Bounds on ground-state properties from bounds on energies

Example 1: Zn(PH₃)H⁺ with its Zn–H6 bond stretched to 2.60 Å (singlet), in the valence orbitals of 6-31G

Zn(PH₃)H⁺, bent to 120°, with its Zn–H6 bond stretched from 1.58 to 2.60 Å. Its nuclei are fixed at these points, in Å:
Zn 0 0.076 −0.833
P 0 −0.005 1.396
H3 1.242 −0.03 2.084
H4 −0.621 1.045 2.123
H5 −0.621 −1.104 2.045
H6 0 −2.127 −2.213
We keep 20 electrons in 17 localized RHF/6-31G valence orbitals, freeze 28 core electrons and leave out everything beyond the span of the intrinsic atomic orbitals (built on a minimal ANO-RCC basis, with the valence p shell on Zn). Filled in Hartree–Fock: 1 = d(Zn), 2 = d′(Zn), 3 = d′′(Zn), 4 = d′′′(Zn), 5 = d′′′′(Zn), 6 = σ(Zn–P), 7 = σ(Zn–H6), 8 = σ(P–H3), 9 = σ(P–H4), 10 = σ(P–H5). Empty: 11 = p(Zn), 12 = p′(Zn), 13 = σ*(Zn–P), 14 = σ*(Zn–H6), 15 = σ*(P–H3), 16 = σ*(P–H4), 17 = σ*(P–H5).

H is the Hamiltonian in these orbitals, defined by its integrals rounded to doubles, and E₀ is its lowest singlet energy, in this finite basis and not the continuum. Energies are in millihartree, measured from the Hartree–Fock energy, rounded to −2120.10498 hartree. Hartree–Fock means the solution that our iterations reach, which need not be the lowest. Bounds are proved, rounding errors included, and other numbers are only computed. The bounds are rounded outwards, and the windows between them come from the printed numbers. A solve can stop short of its optimum, usually by under 0.1 millihartree, so two solves of the same program can differ slightly.

A lower bound L comes from a semidefinite program that writes H − L as a sum of squares, plus terms that vanish at this electron number and spin. The P, Q and G conditions supply the squares O†O in which O is a sum of terms a_p a_q (P), of terms a†_p a†_q (Q), or of terms a†_p a_q and a constant (G). The T2′ condition supplies (C + u)†(C + u) + (C + v)(C + v)†, whose three-body parts cancel. Here C is a sum of cubic terms a†_p a_q a_r, and u and v are sums of single annihilators. We use the doublet part of T2′, in which C has spin ½ and is a sum of terms E_pq a_r, where E_pq = a†_p↑ a_q↑ + a†_p↓ a_q↓. The dual program minimizes the energy over one- and two-electron density matrices that give the vanishing terms a zero mean and no allowed square a negative one. No real state need have these relaxed density matrices.

An upper bound comes from a trial state, for which we try two or more choices of orbitals and starting point, suggested by a rough solve with T2′, and keep the most promising. Apart from the bound, we compute the state's second-order perturbation correction, from a random sample of its terms if there are too many to sum. After the rough solve, each solve starts near the trial state's density matrices or from an earlier solution, so a relaxed value that hardly affects the lower bound can stay too close to the trial state's.

A selected-CI trial state of about 500,000 determinants in localized orbitals gives E₀ ≤ −116.61, and second-order perturbation theory would lower its energy by 0.01. P, Q and G give E₀ ≥ −141.02, so the window between the bounds is 24.41 wide. Adding T2′ gives E₀ ≥ −117.20, a window of 0.59.

To bound the mean of an observable A, let E(λ) be the lowest singlet energy of H + λ(A − m), where m is the trial state's mean, rounded. Every lowest singlet of H has E(λ) ≤ E₀ + λ(⟨A⟩ − m), and E₀ ≤ U = −116.61. So a lower bound L on E(λ) gives ⟨A⟩ ≥ m − (U − L)/λ if λ > 0, and ⟨A⟩ ≤ m + (U − L)/|λ| if λ < 0.

If the window is W at λ = 0 and L falls by χλ²/2, the best |λ| is √(2W/χ), which bounds ⟨A⟩ to within √(2Wχ). We estimate χ as 2σ²/Δ, where σ² is the squared norm of (A − m)ψ and Δ is its mean excitation energy, both within the determinants of the trial state ψ. Each solve also gives the relaxed mean of A, and so that of H itself, which is L − λ(relaxed mean of A − m). At the best λ this equals U. So we raise |λ| if it lies below U, and lower |λ| if it lies above. For each sign we stop when it is near U, when the relaxed mean of A is nearly at the end of its range, or after four tries.

Observable 1 is the dipole moment along y, about the origin, in atomic units, with the nuclei and any core included. Its mean is 1.238 in Hartree–Fock and m = 0.641 in the trial state. The relaxed density matrices give 0.590 with P, Q and G, and 0.643 with T2′. Here σ² = 8.3 and Δ = 450, so χ ≈ 0.037.

With P, Q and G, W ≈ 24, so we start at |λ| = 36 and expect ±1.3.
λ | relaxed mean of A | E(λ) ≥ | ⟨A⟩ | relaxed mean of H − U
36 | −1.458 | −181.23 | ≥ m − 64.62/36 ≥ −1.154 | 11
29 | −1.110 | −167.75 | ≥ m − 51.14/29 ≥ −1.123 | 0
−36 | 2.372 | −173.54 | ≤ m + 56.93/36 ≤ 2.223 | 5
So −1.123 ≤ ⟨A⟩ ≤ 2.223.

With T2′, W ≈ 0.59, so we start at |λ| = 5.6 and expect ±0.21.
λ | relaxed mean of A | E(λ) ≥ | ⟨A⟩ | relaxed mean of H − U
5.6 | 0.283 | −118.20 | ≥ m − 1.59/5.6 ≥ 0.357 | 0.41
4.2 | 0.371 | −117.76 | ≥ m − 1.15/4.2 ≥ 0.367 | −0.02
−5.6 | 0.974 | −118.12 | ≤ m + 1.51/5.6 ≤ 0.911 | 0.35
−4.3 | 0.898 | −117.74 | ≤ m + 1.13/4.3 ≤ 0.904 | −0.02
So 0.367 ≤ ⟨A⟩ ≤ 0.904.

Observable 2 is the number of electrons in the orbitals that Hartree–Fock leaves empty. Its mean is 0.000 in Hartree–Fock and m = 0.398 in the trial state. The relaxed density matrices give 0.457 with P, Q and G, and 0.400 with T2′. Here σ² = 0.69 and Δ = 630, so χ ≈ 0.0022.

With P, Q and G, W ≈ 24, so we start at |λ| = 150 and expect ±0.32.
λ | relaxed mean of A | E(λ) ≥ | ⟨A⟩ | relaxed mean of H − U
150 | 0.179 | −158.72 | ≥ m − 42.11/150 ≥ 0.117 | −9
190 | 0.152 | −168.04 | ≥ m − 51.43/190 ≥ 0.127 | −5
−150 | 1.716 | −240.22 | ≤ m + 123.61/150 ≤ 1.223 | 74
−69 | 0.976 | −160.11 | ≤ m + 43.50/69 ≤ 1.029 | −4
So 0.127 ≤ ⟨A⟩ ≤ 1.029.

With T2′, W ≈ 0.59, so we start at |λ| = 23 and expect ±0.051.
λ | relaxed mean of A | E(λ) ≥ | ⟨A⟩ | relaxed mean of H − U
23 | 0.327 | −118.02 | ≥ m − 1.41/23 ≥ 0.336 | 0.22
19 | 0.335 | −117.75 | ≥ m − 1.14/19 ≥ 0.338 | 0.06
−23 | 0.517 | −118.52 | ≤ m + 1.91/23 ≤ 0.482 | 0.83
−14 | 0.466 | −117.69 | ≤ m + 1.08/14 ≤ 0.476 | −0.13
−16 | 0.472 | −117.83 | ≤ m + 1.22/16 ≤ 0.475 | −0.04
So 0.338 ≤ ⟨A⟩ ≤ 0.475.

Observable 3 is the occupation of p(Zn). Its mean is 0.000 in Hartree–Fock and m = 0.051 in the trial state. The relaxed density matrices give 0.063 with P, Q and G, and 0.050 with T2′. Here σ² = 0.055 and Δ = 300, so χ ≈ 3.7×10⁻⁴.

With P, Q and G, W ≈ 24, so we start at |λ| = 360 and expect ±0.13.
λ | relaxed mean of A | E(λ) ≥ | ⟨A⟩ | relaxed mean of H − U
360 | 0.008 | −151.73 | ≥ m − 35.12/360 ≥ −0.047 | −20
890 | 0.003 | −176.32 | ≥ m − 59.71/890 ≥ −0.017 | −17
1700 | 0.001 | −216.31 | ≥ m − 99.70/1700 ≥ −0.008 | −15
−360 | 1.189 | −383.94 | ≤ m + 267.33/360 ≤ 0.794 | 142
−120 | 0.570 | −160.59 | ≤ m + 43.98/120 ≤ 0.418 | 18
−87 | 0.286 | −148.47 | ≤ m + 31.86/87 ≤ 0.418 | −11
−100 | 0.384 | −152.11 | ≤ m + 35.50/100 ≤ 0.406 | −2
So −0.008 ≤ ⟨A⟩ ≤ 0.406. The lower end is no news, as A ≥ 0 in any state.

With T2′, W ≈ 0.59, so we start at |λ| = 56 and expect ±0.021.
λ | relaxed mean of A | E(λ) ≥ | ⟨A⟩ | relaxed mean of H − U
56 | 0.028 | −117.95 | ≥ m − 1.34/56 ≥ 0.027 | −0.05
−56 | 0.138 | −119.06 | ≤ m + 2.45/56 ≤ 0.095 | 2.42
−23 | 0.073 | −117.43 | ≤ m + 0.82/23 ≤ 0.087 | −0.31
−31 | 0.083 | −117.64 | ≤ m + 1.03/31 ≤ 0.085 | −0.04
So 0.027 ≤ ⟨A⟩ ≤ 0.085.

Observable 4 is the bond order, half the occupation of σ(Zn–P) minus half that of σ*(Zn–P). Its mean is 1.000 in Hartree–Fock and m = 0.983 in the trial state. The relaxed density matrices give 0.969 with P, Q and G, and 0.982 with T2′. Here σ² = 0.017 and Δ = 1100, so χ ≈ 3.1×10⁻⁵.

With P, Q and G, W ≈ 24, so we start at |λ| = 1200 and expect ±0.039.
λ | relaxed mean of A | E(λ) ≥ | ⟨A⟩ | relaxed mean of H − U
1200 | −0.840 | −1331.98 | ≥ m − 1215.37/1200 ≥ −0.030 | 972
150 | 0.951 | −144.29 | ≥ m − 27.68/150 ≥ 0.798 | −23
360 | 0.821 | −159.58 | ≥ m − 42.97/360 ≥ 0.863 | 15
300 | 0.894 | −152.35 | ≥ m − 35.74/300 ≥ 0.863 | −9
−1200 | 0.993 | −144.29 | ≤ m + 27.68/1200 ≤ 1.007 | −16
−2100 | 0.996 | −155.09 | ≤ m + 38.48/2100 ≤ 1.002 | −11
−2800 | 0.9975 | −164.85 | ≤ m + 48.24/2800 ≤ 1.001 | −8
−3400 | 0.9980 | −173.72 | ≤ m + 57.11/3400 ≤ 1.000 | −6
So 0.863 ≤ ⟨A⟩ ≤ 1.000. The upper end is no news, as A ≤ 1 in any state.

With T2′, W ≈ 0.59, so we start at |λ| = 200 and expect ±0.0060.
λ | relaxed mean of A | E(λ) ≥ | ⟨A⟩ | relaxed mean of H − U
200 | 0.9635 | −118.84 | ≥ m − 2.23/200 ≥ 0.971 | 1.67
96 | 0.9761 | −117.55 | ≥ m − 0.94/96 ≥ 0.973 | −0.28
120 | 0.9742 | −117.74 | ≥ m − 1.13/120 ≥ 0.973 | −0.07
−200 | 0.9884 | −117.72 | ≤ m + 1.11/200 ≤ 0.989 | −0.03
So 0.973 ≤ ⟨A⟩ ≤ 0.989.

Observable 5 is the probability n↑n↓ that σ(Zn–H6) holds two electrons. Its mean is 1.000 in Hartree–Fock and m = 0.844 in the trial state. The relaxed density matrices give 0.828 with P, Q and G, and 0.844 with T2′. Here σ² = 0.13 and Δ = 340, so χ ≈ 7.6×10⁻⁴.

With P, Q and G, W ≈ 24, so we start at |λ| = 250 and expect ±0.19.
λ | relaxed mean of A | E(λ) ≥ | ⟨A⟩ | relaxed mean of H − U
250 | 0.051 | −254.47 | ≥ m − 137.86/250 ≥ 0.292 | 60
120 | 0.360 | −164.18 | ≥ m − 47.57/120 ≥ 0.447 | 11
98 | 0.491 | −154.95 | ≥ m − 38.34/98 ≥ 0.452 | −4
−250 | 0.951 | −157.69 | ≤ m + 41.08/250 ≤ 1.009 | −14
−400 | 0.968 | −175.12 | ≤ m + 58.51/400 ≤ 0.991 | −9
−510 | 0.975 | −189.15 | ≤ m + 72.54/510 ≤ 0.987 | −6
−590 | 0.979 | −199.78 | ≤ m + 83.17/590 ≤ 0.985 | −4
So 0.452 ≤ ⟨A⟩ ≤ 0.985.

With T2′, W ≈ 0.59, so we start at |λ| = 39 and expect ±0.030.
λ | relaxed mean of A | E(λ) ≥ | ⟨A⟩ | relaxed mean of H − U
39 | 0.773 | −118.46 | ≥ m − 1.85/39 ≥ 0.796 | 0.92
23 | 0.807 | −117.62 | ≥ m − 1.01/23 ≥ 0.800 | −0.16
26 | 0.805 | −117.73 | ≥ m − 1.12/26 ≥ 0.800 | −0.11
−39 | 0.880 | −117.92 | ≤ m + 1.31/39 ≤ 0.878 | 0.09
So 0.800 ≤ ⟨A⟩ ≤ 0.878.

Observable 6 is the product S·S′ of the spins in the orbitals (σ(Zn–P) ± σ*(Zn–P))/√2, which lie mostly at the bond's two ends. Its mean is −0.375 in Hartree–Fock and m = −0.396 in the trial state. The relaxed density matrices give −0.407 with P, Q and G, and −0.396 with T2′. Here σ² = 0.14 and Δ = 1400, so χ ≈ 2.0×10⁻⁴.

With P, Q and G, W ≈ 24, so we start at |λ| = 490 and expect ±0.098.
λ | relaxed mean of A | E(λ) ≥ | ⟨A⟩ | relaxed mean of H − U
490 | −0.514 | −175.91 | ≥ m − 59.30/490 ≥ −0.518 | −1
−490 | −0.225 | −181.96 | ≤ m + 65.35/490 ≤ −0.262 | 18
−360 | −0.276 | −163.34 | ≤ m + 46.73/360 ≤ −0.266 | −4
So −0.518 ≤ ⟨A⟩ ≤ −0.266.

With T2′, W ≈ 0.59, so we start at |λ| = 77 and expect ±0.015.
λ | relaxed mean of A | E(λ) ≥ | ⟨A⟩ | relaxed mean of H − U
77 | −0.4129 | −117.85 | ≥ m − 1.24/77 ≥ −0.413 | 0.06
−77 | −0.3775 | −117.92 | ≤ m + 1.31/77 ≤ −0.378 | 0.11
So −0.413 ≤ ⟨A⟩ ≤ −0.378.

Example 2: the phosphonium ion with its P–H5 bond stretched to 1.60 Å, in 6-31G*

The definitions and methods carry over from above, with every symbol now referring to this example.

The phosphonium ion (H₄P⁺, SMILES [PH4+]), with its P–H5 bond stretched from 1.37 to 1.60 Å. Its nuclei are fixed at these points, in Å:
P 0 −0.012 0
H2 0.648 −0.47 1.123
H3 0.648 −0.47 −1.123
H4 −1.296 −0.47 0
H5 0 1.588 0
We keep 8 electrons in 21 localized RHF/6-31G* orbitals, and freeze 10 core electrons. Filled in Hartree–Fock: 1 = σ(P–H2), 2 = σ(P–H3), 3 = σ(P–H4), 4 = σ(P–H5). Empty: 5 = σ*(P–H2), 6 = σ*(P–H3), 7 = σ*(P–H4), 8 = σ*(P–H5). Outer (empty, and beyond the valence shells): 9–17 = s, px, py, pz, dxy, dyz, dz², dxz, dx²−y² on P; 18 = s on H2; 19 = s on H3; 20 = s on H4; 21 = s on H5.

Energies are in millihartree, measured from the Hartree–Fock energy, rounded to −342.74209 hartree.

A selected-CI trial state of about 1.1 million determinants in natural orbitals gives E₀ ≤ −131.61, and second-order perturbation theory would lower its energy by 0.04. P, Q and G give E₀ ≥ −162.78, so the window between the bounds is 31.17 wide. Adding T2′ gives E₀ ≥ −132.39, a window of 0.78.

Every lowest singlet of H has E(λ) ≤ E₀ + λ(⟨A⟩ − m), and E₀ ≤ U = −131.61.

Observable 1 is the dipole moment along y, about the origin, in atomic units, with the nuclei and any core included. Its mean is 0.041 in Hartree–Fock and m = 0.038 in the trial state. The relaxed density matrices give 0.040 with P, Q and G, and 0.038 with T2′. Here σ² = 5.6 and Δ = 610, so χ ≈ 0.018.

With P, Q and G, W ≈ 31, so we start at |λ| = 59 and expect ±1.1.
λ | relaxed mean of A | E(λ) ≥ | ⟨A⟩ | relaxed mean of H − U
59 | −1.201 | −198.93 | ≥ m − 67.32/59 ≥ −1.104 | 6
−59 | 1.264 | −198.83 | ≤ m + 67.22/59 ≤ 1.178 | 5
So −1.104 ≤ ⟨A⟩ ≤ 1.178.

With T2′, W ≈ 0.78, so we start at |λ| = 9.3 and expect ±0.17.
λ | relaxed mean of A | E(λ) ≥ | ⟨A⟩ | relaxed mean of H − U
9.3 | −0.154 | −133.28 | ≥ m − 1.67/9.3 ≥ −0.142 | 0.12
−9.3 | 0.230 | −133.28 | ≤ m + 1.67/9.3 ≤ 0.218 | 0.12
So −0.142 ≤ ⟨A⟩ ≤ 0.218.

Observable 2 is the number of electrons in the outer orbitals. Its mean is 0.000 in Hartree–Fock and m = 0.050 in the trial state. The relaxed density matrices give 0.067 with P, Q and G, and 0.051 with T2′. Here σ² = 0.079 and Δ = 2200, so χ ≈ 7.2×10⁻⁵.

With P, Q and G, W ≈ 31, so we start at |λ| = 930 and expect ±0.067.
λ | relaxed mean of A | E(λ) ≥ | ⟨A⟩ | relaxed mean of H − U
930 | 0.022 | −173.83 | ≥ m − 42.22/930 ≥ 0.004 | −16
1400 | 0.015 | −188.90 | ≥ m − 57.29/1400 ≥ 0.009 | −8
1600 | 0.013 | −196.13 | ≥ m − 64.52/1600 ≥ 0.009 | −5
−930 | 5.446 | −1459.28 | ≤ m + 1327.67/930 ≤ 1.478 | 3691
−93 | 0.080 | −164.95 | ≤ m + 33.34/93 ≤ 0.409 | −31
−260 | 0.115 | −172.61 | ≤ m + 41.00/260 ≤ 0.208 | −24
−350 | 0.148 | −179.84 | ≤ m + 48.23/350 ≤ 0.188 | −14
So 0.009 ≤ ⟨A⟩ ≤ 0.188.

With T2′, W ≈ 0.78, so we start at |λ| = 150 and expect ±0.011.
λ | relaxed mean of A | E(λ) ≥ | ⟨A⟩ | relaxed mean of H − U
150 | 0.0404 | −133.09 | ≥ m − 1.48/150 ≥ 0.040 | −0.04
−150 | 0.0667 | −133.62 | ≤ m + 2.01/150 ≤ 0.064 | 0.50
−110 | 0.0618 | −133.05 | ≤ m + 1.44/110 ≤ 0.064 | −0.14
So 0.040 ≤ ⟨A⟩ ≤ 0.064.

Observable 3 is the bond order, half the occupation of σ(P–H3) minus half that of σ*(P–H3). Its mean is 1.000 in Hartree–Fock and m = 0.970 in the trial state. The relaxed density matrices give 0.960 with P, Q and G, and 0.969 with T2′. Here σ² = 0.042 and Δ = 1600, so χ ≈ 5.3×10⁻⁵.

With P, Q and G, W ≈ 31, so we start at |λ| = 1100 and expect ±0.057.
λ | relaxed mean of A | E(λ) ≥ | ⟨A⟩ | relaxed mean of H − U
1100 | −0.880 | −1133.39 | ≥ m − 1001.78/1100 ≥ 0.059 | 1033
160 | 0.940 | −165.71 | ≥ m − 34.10/160 ≥ 0.756 | −29
380 | 0.839 | −180.16 | ≥ m − 48.55/380 ≥ 0.842 | 1
−1100 | 0.988 | −173.25 | ≤ m + 41.64/1100 ≤ 1.008 | −22
−2100 | 0.993 | −194.28 | ≤ m + 62.67/2100 ≤ 1.000 | −14
−2900 | 0.995 | −213.61 | ≤ m + 82.00/2900 ≤ 0.999 | −10
−3500 | 0.9959 | −228.89 | ≤ m + 97.28/3500 ≤ 0.998 | −7
So 0.842 ≤ ⟨A⟩ ≤ 0.998.

With T2′, W ≈ 0.78, so we start at |λ| = 170 and expect ±0.0091.
λ | relaxed mean of A | E(λ) ≥ | ⟨A⟩ | relaxed mean of H − U
170 | 0.9528 | −133.70 | ≥ m − 2.09/170 ≥ 0.957 | 0.83
110 | 0.9604 | −132.91 | ≥ m − 1.30/110 ≥ 0.958 | −0.24
130 | 0.9582 | −133.12 | ≥ m − 1.51/130 ≥ 0.958 | 0.02
−170 | 0.9773 | −133.03 | ≤ m + 1.42/170 ≤ 0.979 | −0.18
−200 | 0.9783 | −133.26 | ≤ m + 1.65/200 ≤ 0.979 | 0.01
So 0.958 ≤ ⟨A⟩ ≤ 0.979.

Observable 4 is the product S·S′ of the spins in the orbitals (σ(P–H5) ± σ*(P–H5))/√2, which lie mostly at the bond's two ends. Its mean is −0.375 in Hartree–Fock and m = −0.453 in the trial state. The relaxed density matrices give −0.462 with P, Q and G, and −0.453 with T2′. Here σ² = 0.13 and Δ = 1100, so χ ≈ 2.4×10⁻⁴.

With P, Q and G, W ≈ 31, so we start at |λ| = 510 and expect ±0.12.
λ | relaxed mean of A | E(λ) ≥ | ⟨A⟩ | relaxed mean of H − U
510 | −0.577 | −199.70 | ≥ m − 68.09/510 ≥ −0.587 | −5
−510 | −0.271 | −208.15 | ≤ m + 76.54/510 ≤ −0.302 | 16
−400 | −0.311 | −190.44 | ≤ m + 58.83/400 ≤ −0.305 | −2
So −0.587 ≤ ⟨A⟩ ≤ −0.305.

With T2′, W ≈ 0.78, so we start at |λ| = 81 and expect ±0.019.
λ | relaxed mean of A | E(λ) ≥ | ⟨A⟩ | relaxed mean of H − U
81 | −0.4748 | −133.29 | ≥ m − 1.68/81 ≥ −0.474 | 0.09
−81 | −0.4307 | −133.28 | ≤ m + 1.67/81 ≤ −0.432 | 0.14
So −0.474 ≤ ⟨A⟩ ≤ −0.432.

Observable 5 is the kinetic energy of the electrons that aren't frozen, in hartree. Its mean is 9.994 in Hartree–Fock and m = 10.215 in the trial state. The relaxed density matrices give 10.293 with P, Q and G, and 10.218 with T2′. Here σ² = 9.1 and Δ = 990, so χ ≈ 0.018.

With P, Q and G, W ≈ 31, so we start at |λ| = 59 and expect ±1.1.
λ | relaxed mean of A | E(λ) ≥ | ⟨A⟩ | relaxed mean of H − U
59 | 9.197 | −191.06 | ≥ m − 59.45/59 ≥ 9.207 | 1
−59 | 11.506 | −202.63 | ≤ m + 71.02/59 ≤ 11.419 | 5
So 9.207 ≤ ⟨A⟩ ≤ 11.419.

With T2′, W ≈ 0.78, so we start at |λ| = 9.3 and expect ±0.17.
λ | relaxed mean of A | E(λ) ≥ | ⟨A⟩ | relaxed mean of H − U
9.3 | 10.039 | −133.20 | ≥ m − 1.59/9.3 ≥ 10.044 | 0.05
−9.3 | 10.400 | −133.26 | ≤ m + 1.65/9.3 ≤ 10.393 | 0.07
So 10.044 ≤ ⟨A⟩ ≤ 10.393.

Example 3: phosphaethene, in cc-pVDZ

The definitions and methods carry over from above, with every symbol now referring to this example.

Phosphaethene (CH₃P, SMILES C=P). Its nuclei are fixed at these points, in Å:
C 0.024 −1.07 0
P −0.1 0.588 0
H3 0.955 −1.612 0
H4 −0.87 −1.672 0
H5 1.276 0.883 0
We keep 12 electrons in 41 localized RHF/cc-pVDZ orbitals, and freeze 12 core electrons. Filled in Hartree–Fock: 1 = σ(C–P), 2 = πz(C–P), 3 = σ(C–H3), 4 = σ(C–H4), 5 = sp(P), 6 = σ(P–H5). Empty: 7 = σ*(C–P), 8 = πz*(C–P), 9 = σ*(C–H3), 10 = σ*(C–H4), 11 = σ*(P–H5). Outer (empty, and beyond the valence shells): 12–20 = s, px, py, pz, dxy, dyz, dz², dxz, dx²−y² on C; 21–29 = s, px, py, pz, dxy, dyz, dz², dxz, dx²−y² on P; 30–33 = s, px, py, pz on H3; 34–37 = s, px, py, pz on H4; 38–41 = s, px, py, pz on H5.

Energies are in millihartree, measured from the Hartree–Fock energy, rounded to −380.31008 hartree.

A selected-CI trial state of about 1.9 million determinants in localized orbitals gives E₀ ≤ −297.39, and second-order perturbation theory would lower its energy by 4.3. P, Q and G give E₀ ≥ −380.29, so the window between the bounds is 82.90 wide. Adding T2′ gives E₀ ≥ −305.27, a window of 7.88.

Every lowest singlet of H has E(λ) ≤ E₀ + λ(⟨A⟩ − m), and E₀ ≤ U = −297.39.

Observable 1 is the bond order, half the occupation of πz(C–P) minus half that of πz*(C–P). Its mean is 1.000 in Hartree–Fock and m = 0.882 in the trial state. The relaxed density matrices give 0.832 with P, Q and G, and 0.874 with T2′. Here σ² = 0.17 and Δ = 800, so χ ≈ 4.3×10⁻⁴.

With P, Q and G, W ≈ 83, so we start at |λ| = 620 and expect ±0.27.
λ | relaxed mean of A | E(λ) ≥ | ⟨A⟩ | relaxed mean of H − U
620 | −0.909 | −1134.45 | ≥ m − 837.06/620 ≥ −0.469 | 273
280 | −0.631 | −550.68 | ≥ m − 253.29/280 ≥ −0.023 | 170
150 | 0.384 | −410.28 | ≥ m − 112.89/150 ≥ 0.129 | −38
190 | 0.000 | −437.34 | ≥ m − 139.95/190 ≥ 0.145 | 28
−620 | 0.962 | −409.09 | ≤ m + 111.70/620 ≤ 1.063 | −62
−1300 | 0.978 | −469.71 | ≤ m + 172.32/1300 ≤ 1.015 | −48
−2100 | 0.985 | −549.50 | ≤ m + 252.11/2100 ≤ 1.003 | −36
−2900 | 0.989 | −633.64 | ≤ m + 336.25/2900 ≤ 0.998 | −26
So 0.145 ≤ ⟨A⟩ ≤ 0.998.

With T2′, W ≈ 7.9, so we start at |λ| = 190 and expect ±0.082.
λ | relaxed mean of A | E(λ) ≥ | ⟨A⟩ | relaxed mean of H − U
190 | 0.029 | −350.96 | ≥ m − 53.57/190 ≥ 0.600 | 108.5
43 | 0.834 | −306.37 | ≥ m − 8.98/43 ≥ 0.673 | −6.9
83 | 0.764 | −309.53 | ≥ m − 12.14/83 ≥ 0.735 | −2.3
98 | 0.723 | −311.57 | ≥ m − 14.18/98 ≥ 0.737 | 1.4
−190 | 0.936 | −311.09 | ≤ m + 13.70/190 ≤ 0.955 | −3.4
−260 | 0.944 | −315.17 | ≤ m + 17.78/260 ≤ 0.951 | −1.7
So 0.737 ≤ ⟨A⟩ ≤ 0.951.

Observable 2 is the product S·S′ of the spins in the orbitals (σ(C–H3) ± σ*(C–H3))/√2, which lie mostly at the bond's two ends. Its mean is −0.375 in Hartree–Fock and m = −0.422 in the trial state. The relaxed density matrices give −0.435 with P, Q and G, and −0.421 with T2′. Here σ² = 0.14 and Δ = 1800, so χ ≈ 1.6×10⁻⁴.

With P, Q and G, W ≈ 83, so we start at |λ| = 1000 and expect ±0.16.
λ | relaxed mean of A | E(λ) ≥ | ⟨A⟩ | relaxed mean of H − U
1000 | −0.574 | −472.01 | ≥ m − 174.62/1000 ≥ −0.597 | −23
1200 | −0.593 | −504.39 | ≥ m − 207.00/1200 ≥ −0.595 | −2
−1000 | −0.016 | −518.79 | ≤ m + 221.40/1000 ≤ −0.200 | 185
−530 | −0.294 | −414.07 | ≤ m + 116.68/530 ≤ −0.201 | −49
−700 | −0.245 | −439.69 | ≤ m + 142.30/700 ≤ −0.218 | −18
−750 | −0.226 | −448.92 | ≤ m + 151.53/750 ≤ −0.219 | −5
So −0.595 ≤ ⟨A⟩ ≤ −0.219.

With T2′, W ≈ 7.9, so we start at |λ| = 310 and expect ±0.050.
λ | relaxed mean of A | E(λ) ≥ | ⟨A⟩ | relaxed mean of H − U
310 | −0.472 | −313.02 | ≥ m − 15.63/310 ≥ −0.473 | −0.1
−310 | −0.364 | −314.34 | ≤ m + 16.95/310 ≤ −0.367 | 1.0
So −0.473 ≤ ⟨A⟩ ≤ −0.367.

Observable 3 is the probability n↑n↓ that πz(C–P) holds two electrons. Its mean is 1.000 in Hartree–Fock and m = 0.916 in the trial state. The relaxed density matrices give 0.875 with P, Q and G, and 0.910 with T2′. Here σ² = 0.077 and Δ = 1200, so χ ≈ 1.3×10⁻⁴.

With P, Q and G, W ≈ 83, so we start at |λ| = 1100 and expect ±0.15.
λ | relaxed mean of A | E(λ) ≥ | ⟨A⟩ | relaxed mean of H − U
1100 | 0.001 | −1210.47 | ≥ m − 913.08/1100 ≥ 0.085 | 93
730 | 0.003 | −872.15 | ≥ m − 574.76/730 ≥ 0.128 | 92
480 | 0.011 | −644.67 | ≥ m − 347.28/480 ≥ 0.192 | 87
320 | 0.043 | −501.58 | ≥ m − 204.19/320 ≥ 0.277 | 75
−1100 | 0.980 | −429.89 | ≤ m + 132.50/1100 ≤ 1.037 | −62
−2300 | 0.988 | −512.77 | ≤ m + 215.38/2300 ≤ 1.010 | −50
−3800 | 0.992 | −624.66 | ≤ m + 327.27/3800 ≤ 1.003 | −38
−5300 | 0.994 | −740.87 | ≤ m + 443.48/5300 ≤ 1.000 | −30
So 0.277 ≤ ⟨A⟩ ≤ 1.000. The upper end is no news, as A ≤ 1 in any state.

With T2′, W ≈ 7.9, so we start at |λ| = 350 and expect ±0.045.
λ | relaxed mean of A | E(λ) ≥ | ⟨A⟩ | relaxed mean of H − U
350 | 0.080 | −395.32 | ≥ m − 97.93/350 ≥ 0.636 | 194.7
59 | 0.892 | −306.13 | ≥ m − 8.74/59 ≥ 0.767 | −7.3
130 | 0.852 | −309.03 | ≥ m − 11.64/130 ≥ 0.826 | −3.3
160 | 0.818 | −311.43 | ≥ m − 14.04/160 ≥ 0.828 | 1.6
−350 | 0.953 | −312.29 | ≤ m + 14.90/350 ≤ 0.959 | −2.0
−410 | 0.957 | −314.63 | ≤ m + 17.24/410 ≤ 0.959 | −0.4
So 0.828 ≤ ⟨A⟩ ≤ 0.959.

Observable 4 is the occupation of πz(C–P). Its mean is 2.000 in Hartree–Fock and m = 1.875 in the trial state. The relaxed density matrices give 1.819 with P, Q and G, and 1.867 with T2′. Here σ² = 0.19 and Δ = 930, so χ ≈ 4.1×10⁻⁴.

With P, Q and G, W ≈ 83, so we start at |λ| = 640 and expect ±0.26.
λ | relaxed mean of A | E(λ) ≥ | ⟨A⟩ | relaxed mean of H − U
640 | 0.052 | −1201.25 | ≥ m − 903.86/640 ≥ 0.462 | 263
290 | 0.258 | −581.65 | ≥ m − 284.26/290 ≥ 0.894 | 185
150 | 1.318 | −414.32 | ≥ m − 116.93/150 ≥ 1.095 | −33
180 | 1.015 | −435.39 | ≥ m − 138.00/180 ≥ 1.108 | 17
−640 | 1.965 | −417.29 | ≤ m + 119.90/640 ≤ 2.063 | −62
−1400 | 1.980 | −492.23 | ≤ m + 194.84/1400 ≤ 2.015 | −48
−2300 | 1.987 | −589.98 | ≤ m + 292.59/2300 ≤ 2.003 | −35
−3100 | 1.990 | −680.91 | ≤ m + 383.52/3100 ≤ 1.999 | −27
So 1.108 ≤ ⟨A⟩ ≤ 1.999.

With T2′, W ≈ 7.9, so we start at |λ| = 200 and expect ±0.080.
λ | relaxed mean of A | E(λ) ≥ | ⟨A⟩ | relaxed mean of H − U
200 | 0.836 | −363.94 | ≥ m − 66.55/200 ≥ 1.542 | 141.2
40 | 1.829 | −306.28 | ≥ m − 8.89/40 ≥ 1.652 | −7.0
80 | 1.758 | −309.39 | ≥ m − 12.00/80 ≥ 1.725 | −2.6
96 | 1.714 | −311.59 | ≥ m − 14.20/96 ≥ 1.727 | 1.3
−200 | 1.933 | −311.98 | ≤ m + 14.59/200 ≤ 1.948 | −3.0
−260 | 1.941 | −315.74 | ≤ m + 18.35/260 ≤ 1.946 | −1.2
So 1.727 ≤ ⟨A⟩ ≤ 1.946.

Observable 5 is the net charge of C, from intrinsic atomic orbitals (built on a minimal ANO-RCC basis), with any outer orbital counted on its own atom. Its mean is −0.424 in Hartree–Fock and m = −0.417 in the trial state. The relaxed density matrices give −0.422 with P, Q and G, and −0.418 with T2′. Here σ² = 1.3 and Δ = 1100, so χ ≈ 0.0024.

With P, Q and G, W ≈ 83, so we start at |λ| = 260 and expect ±0.63.
λ | relaxed mean of A | E(λ) ≥ | ⟨A⟩ | relaxed mean of H − U
260 | −1.388 | −503.35 | ≥ m − 205.96/260 ≥ −1.210 | 46
200 | −1.148 | −452.31 | ≥ m − 154.92/200 ≥ −1.192 | −9
−260 | 0.416 | −489.67 | ≤ m + 192.28/260 ≤ 0.323 | 24
−230 | 0.324 | −466.06 | ≤ m + 168.67/230 ≤ 0.317 | 2
So −1.192 ≤ ⟨A⟩ ≤ 0.317.

With T2′, W ≈ 7.9, so we start at |λ| = 81 and expect ±0.19.
λ | relaxed mean of A | E(λ) ≥ | ⟨A⟩ | relaxed mean of H − U
81 | −0.707 | −316.90 | ≥ m − 19.51/81 ≥ −0.658 | 4.0
65 | −0.649 | −312.73 | ≥ m − 15.34/65 ≥ −0.653 | −0.3
−81 | −0.142 | −316.43 | ≤ m + 19.04/81 ≤ −0.181 | 3.2
−67 | −0.189 | −312.90 | ≤ m + 15.51/67 ≤ −0.185 | −0.2
So −0.653 ≤ ⟨A⟩ ≤ −0.185.

Observable 6 is the number of electrons in the orbitals that Hartree–Fock leaves empty. Its mean is 0.000 in Hartree–Fock and m = 0.342 in the trial state. The relaxed density matrices give 0.493 with P, Q and G, and 0.373 with T2′. Here σ² = 0.64 and Δ = 1800, so χ ≈ 7.1×10⁻⁴.

With P, Q and G, W ≈ 83, so we start at |λ| = 480 and expect ±0.34.
λ | relaxed mean of A | E(λ) ≥ | ⟨A⟩ | relaxed mean of H − U
480 | 0.167 | −411.80 | ≥ m − 114.41/480 ≥ 0.103 | −30
620 | 0.137 | −438.60 | ≥ m − 141.21/620 ≥ 0.114 | −14
−480 | 5.410 | −1453.99 | ≤ m + 1156.60/480 ≤ 2.752 | 1276
−100 | 0.835 | −409.35 | ≤ m + 111.96/100 ≤ 1.462 | −63
−170 | 1.561 | −465.13 | ≤ m + 167.74/170 ≤ 1.329 | 39
−150 | 1.272 | −443.76 | ≤ m + 146.37/150 ≤ 1.318 | −7
So 0.114 ≤ ⟨A⟩ ≤ 1.318.

With T2′, W ≈ 7.9, so we start at |λ| = 150 and expect ±0.11.
λ | relaxed mean of A | E(λ) ≥ | ⟨A⟩ | relaxed mean of H − U
150 | 0.242 | −311.93 | ≥ m − 14.54/150 ≥ 0.245 | 0.5
−150 | 1.003 | −340.74 | ≤ m + 43.35/150 ≤ 0.631 | 55.8
−48 | 0.458 | −308.66 | ≤ m + 11.27/48 ≤ 0.577 | −5.7
−74 | 0.528 | −312.53 | ≤ m + 15.14/74 ≤ 0.547 | −1.4
So 0.245 ≤ ⟨A⟩ ≤ 0.547.